Free energy of the hard-core lattice gas on the edge-decorated honeycomb lattice

The infinite edge-decorated honeycomb lattice has sites A to E in each cell (x,y). The bonds are A–B, A–C, A–E(0,−1), B–D(−1,0), C–D, D–E and their translates, where a bare letter means cell 0. Each site holds n = 0 or 1 particles. The Boltzmann weight has a factor (1 − nᵢnⱼ) for each bond and 8^nᵢ for each site. Z sums these weights on a box of N sites with free boundaries. Bound p = lim (ln Z)/N, which is −βf per site.

Bounds are rounded outwards (lower ones down, upper ones up). Gaps and percentages come from the printed numbers.

Give the states 0, 1 independent probabilities (1, 0) on A and D; (1/9, 8/9) on B, C and E, which breaks no exclusion. By Gibbs–Bogoliubov, p is at least any state's entropy plus its mean log weight, here 0.2093 + (8/15) ln 8, so p ≥ 1.3183.

Order the sites by y, then x, then letter, and write the weight as a product of one factor W per site, which depends on that site and on a few earlier ones, its shield. Summing over the last site turns its W into a number R(shield), and so on backwards, so each site multiplies Z by between min R and max R. Moving a positive factor from some sites in one W to their translates in another leaves p unchanged, and can make R more even. Each site is numbered 0, and its shield 1, 2, … is the first k of its list, but always includes those before the semicolon, with which it interacts.
A: E(0,−1); D(−1,0), E(1,−1), E(−1,0), E(2,−1)
B: A, D(−1,0);
C: A; E(1,−1), E(−1,0), E(2,−1), E(−2,0)
D: C; E(1,−1), E(−1,0), E(2,−1), E(−2,0)
E: D; E(−1,0), E(2,−1), E(1,−1), E(−2,0)
States that break an exclusion within the shield cannot occur, and are left out.

With nothing moved, only the sites that interact with site 0 matter.
A: W = (1 − n₀n₁) · 8^n₀, so R(0) = 1 + 8 = 9, R(1) = 1.
B: W = (1 − n₀n₁)(1 − n₀n₂) · 8^n₀, so R(00) = 1 + 8 = 9, R(01) = R(10) = R(11) = 1.
C: W = (1 − n₀n₁) · 8^n₀, so R(0) = 1 + 8 = 9, R(1) = 1.
D: W = (1 − n₀n₁) · 8^n₀, so R(0) = 1 + 8 = 9, R(1) = 1.
E: W = (1 − n₀n₁) · 8^n₀, so R(0) = 1 + 8 = 9, R(1) = 1.
Hence 1 × 1 × 1 × 1 × 1 ≤ e^(5p) ≤ 9 × 9 × 9 × 9 × 9, and 0.000 ≤ p ≤ 2.198.

At k = 1, move factors from 1 of A to 0 of E; 1 of B to 0 of A; 2 of B to 0 of D; 1 of C to 0 of A; 1 of D to 0 of C and 1 of E to 0 of D.
A: W = (1 − n₀n₁) · 8^n₀ · (4/3)^n₁ · (1/3)^n₀ · (1/7)^n₀, so R(0) = 1 + 8/21 = 29/21, R(1) = 4/3.
B: W = (1 − n₀n₁)(1 − n₀n₂) · 8^n₀ · 3^(n₁ + n₂), so R(00) = R(11) = 1 + 8 = 9, R(01) = R(10) = 3.
C: W = (1 − n₀n₁) · 8^n₀ · 7^n₁ · (3/4)^n₀, and R = 1 + 6 = 7 always.
D: W = (1 − n₀n₁) · 8^n₀ · (1/3)^n₀ · (4/3)^n₁ · (1/7)^n₀, so R(0) = 1 + 8/21 = 29/21, R(1) = 4/3.
E: W = (1 − n₀n₁) · 8^n₀ · (3/4)^n₀ · 7^n₁, and R = 1 + 6 = 7 always.
Hence 4/3 × 3 × 7 × 4/3 × 7 ≤ e^(5p) ≤ 29/21 × 9 × 7 × 29/21 × 7, and 1.113 ≤ p ≤ 1.347.

At k = 2, move factors from 2 of A to 0 of D; 1 of A to 0 of E; 1 of B to 0 of A; 2 of B to 0 of D; 1 of C to 0 of A; 1 of D to 0 of C; 1 of E to 0 of D; 1,2 of A to 2,0 of D and 1,2 of B to 0,2 of A.
A: W = (1 − n₀n₁) · 8^n₀ · (23/41)^(−n₁n₂ + n₂) · (41/37)^n₁ · (1/9)^(n₀ − n₀n₂) · (9/74)^n₀, so R(00) = R(10) = R(11) = 1 + 0.108 = 1.108, R(01) = 0.561 + 0.546 = 1.107.
B: W = (1 − n₀n₁)(1 − n₀n₂) · 8^n₀ · 9^(n₁ − n₁n₂ + n₂), and R = 1 + 8 = 9 always.
C: W = (1 − n₀n₁) · 8^n₀ · (74/9)^n₁ · (37/41)^n₀, so R(00) = R(01) = 1 + 296/41 = 337/41, R(10) = R(11) = 74/9.
D: W = (1 − n₀n₁) · 8^n₀ · (41/23)^(n₀ − n₀n₂) · (1/9)^n₀ · (41/37)^n₁ · (9/74)^n₀, so R(00) = 1 + 164/851 = 1015/851, R(01) = R(10) = R(11) = 1 + 4/37 = 41/37.
E: W = (1 − n₀n₁) · 8^n₀ · (37/41)^n₀ · (74/9)^n₁, so R(00) = R(01) = 1 + 296/41 = 337/41, R(10) = R(11) = 74/9.
Hence, rounding outwards, 1.106 × 9 × 337/41 × 41/37 × 337/41 ≤ e^(5p) ≤ 1.109 × 9 × 74/9 × 1015/851 × 74/9, and 1.322 ≤ p ≤ 1.339.

Next, arbitrary moved factors are optimized for each side separately, the lower one by a local search. The upper bound is then the Markov entropy decomposition, which replaces the entropy per site by that of a site given its shield. Gaps are relative to Δ ≈ 1.32, the midpoint of the best bounds.
k | shield states | p ≥ | p ≤ | gap/Δ | time
1 | 12 | 1.323 | 1.336 | 0.98% | 0.1 s
2 | 20 | 1.32336 | 1.32357 | 0.016% | 0.2 s
3 | 36 | 1.323385 | 1.323405 | 0.0015% | 0.2 s
4 | 64 | 1.3233875 | 1.3233893 | 0.00014% | 0.2 s
5 | 124 | 1.32338775 | 1.32338795 | 1.5×10⁻⁵% | 0.3 s

The Bethe approximation, 1.32338764, lies 8.3×10⁻⁶% of Δ below the best lower bound. At k = 5, the upper bound is 2.198 with nothing moved, 1.3356 with one-site factors, 1.3234038 with pairs, 1.32338796 with triples, no better with four-site factors and 1.32338795 with all.

The local distribution that attains the k = 5 upper bound has, uncertified, ⟨nᵢ⟩ = 0.524, against 0.533 in the product state. With the weight 8^(nᵢ) changed to w^(nᵢ), w = 4000/501 gives p ≤ 1.32234031 and w = 1002/125 gives p ≤ 1.32443589. As p is convex in ln w, with slope ⟨nᵢ⟩, chords to p ≥ 1.32338775 prove 0.52424 ≤ ⟨nᵢ⟩ ≤ 0.52460, averaged over sites. For the entropy s = p − ⟨nᵢ⟩ ln(8) that means 0.23251 ≤ s ≤ 0.23327, out of ln 2 = 0.693.